Three different atoms in a one-dimensional trap

Atoms A, B and C of masses 6, 3 and 2 move on a continuous line, each in a harmonic trap with ħ = ω = 1. Pairs repel by gδ(x − x′), with g(AB) = 0, g(AC) = 0.5 and g(BC) = 1. E is the second level of odd parity of the internal motion, without the centre of mass's ½.

Bounds are rounded outwards (lower ones down, upper ones up). Gaps come from the printed numbers.

In mass-scaled coordinates this is a plane oscillator, where a pair of reduced mass μ makes a δ line of strength γ = g√μ: 0.5√(3/2) = 0.61237 for AC and 1√(6/5) = 1.0954 for BC. Each ordering fills a wedge of angle φ, with cos²φ = 2 × (3/2)/6² = 1/12 (73.22°) for BAC, cos²φ = 2 × (6/5)/3² = 4/15 (58.91°) for ABC and cos²φ = (3/2) × (6/5)/2² = 9/20 (47.87°) for ACB. Free levels are 2, 2, 4, 4, 4, 4, 6, 6, …, and hard cores on all three pairs give 1 + 180°/58.91° in ABC, so 2 ≤ E ≤ 4.056.

In the free states with (1, 0) and (0, 1) quanta along and across AB, √π V = 0.61237 × [[1/12, 0.2764], [0.2764, 11/12]] + 1.0954 × [[4/15, −0.4422], [−0.4422, 11/15]] ≈ [[0.343, −0.315], [−0.315, 1.365]], with eigenvalues 0.254 and 1.454, so first order estimates 2 + 1.454/√π = 2.820.

Weinstein weakens each line by letting it act on only n Hermite modes. With G their free resolvent, each negative eigenvalue of 1/γ + G(ε) is a level lifted above ε. Take ε = 2.61 and the mode x exp(−x²/2), which leaves 1.11 for the motion across. On one line G = Γ(−0.305)/2Γ(0.195) = −0.4541. Between lines whose directions differ by θ, √π G = Σⱼ C(2j, j) 4⁻ʲ cos²ʲ⁻¹θ (cos²θ − 2j sin²θ)/(2j + 2 − ε):
AC and BC, θ = 180° − 47.87°: −√(9/20) × [−1/0.61 − (13/40)/1.39 − (189/640)/3.39 − (4617/25600)/5.39 − 0.0984/7.39 + …], so the whole series gives G = 0.7631.
On AC and BC, 1/γ + G = [[1.6330 − 0.4541, 0.7631], [0.7631, 0.9129 − 0.4541]], with eigenvalues −0.025 and 1.66. Of two free levels under 2.61, one can stay, so E ≥ 2.61. At 2.66, [[1.258, 0.720], [0.720, 0.538]] lifts zero of two, too few.

Rayleigh–Ritz with polynomials in each wedge's polar coordinates gives upper bounds. Gaps are relative to the shift from 2, about 0.625.
n | trial functions | lower | upper | gap | time
1 | 6 | 2.619 | 2.703 | 13% | 70 ms
2 | 18 | 2.6247 | 2.6259 | 0.19% | 80 ms
4 | 60 | 2.625211 | 2.625287 | 0.012% | 90 ms
8 | 126 | 2.625274 | 2.625286 | 0.0019% | 0.13 s
16 | 270 | 2.6252838 | 2.6252856 | 0.00029% | 0.26 s
32 | 432 | 2.62528529 | 2.62528560 | 5.0×10⁻⁵% | 0.60 s
So 2.62528529 ≤ E ≤ 2.62528560. Eight modes give 2.417 without AC (whose trial ⟨V⟩ is 0.195) and 2.274 without BC (whose trial ⟨V⟩ is 0.272).

The same methods enclose the other low levels of this symmetry.
level | free | bounds (lower at n = 8) | all cores hard
lowest | 2 | [2.103411, 2.103416] | 1 + 180°/73.22° ≈ 3.458 in BAC
third | 4 | [4.052497, 4.052498] | 1 + 180°/47.87° ≈ 4.760 in ACB
fourth | 4 | [4.087506, 4.087515] | 3 + 180°/73.22° ≈ 5.458 in BAC
fifth | 4 | [4.413400, 4.413403] | 1 + 360°/73.22° ≈ 5.917 in BAC
sixth | 4 | [4.562479, 4.562511] | 3 + 180°/58.91° ≈ 6.056 in ABC

Scaling all couplings:
g(AC), g(BC) | lower at n = 16 | upper
0.05, 0.1 | 2.0797048 | 2.0797049
0.25, 0.5 | 2.3564340 | 2.3564345
1, 2 | 2.9870576 | 2.9870631
5, 10 | 3.5921151 | 3.5921231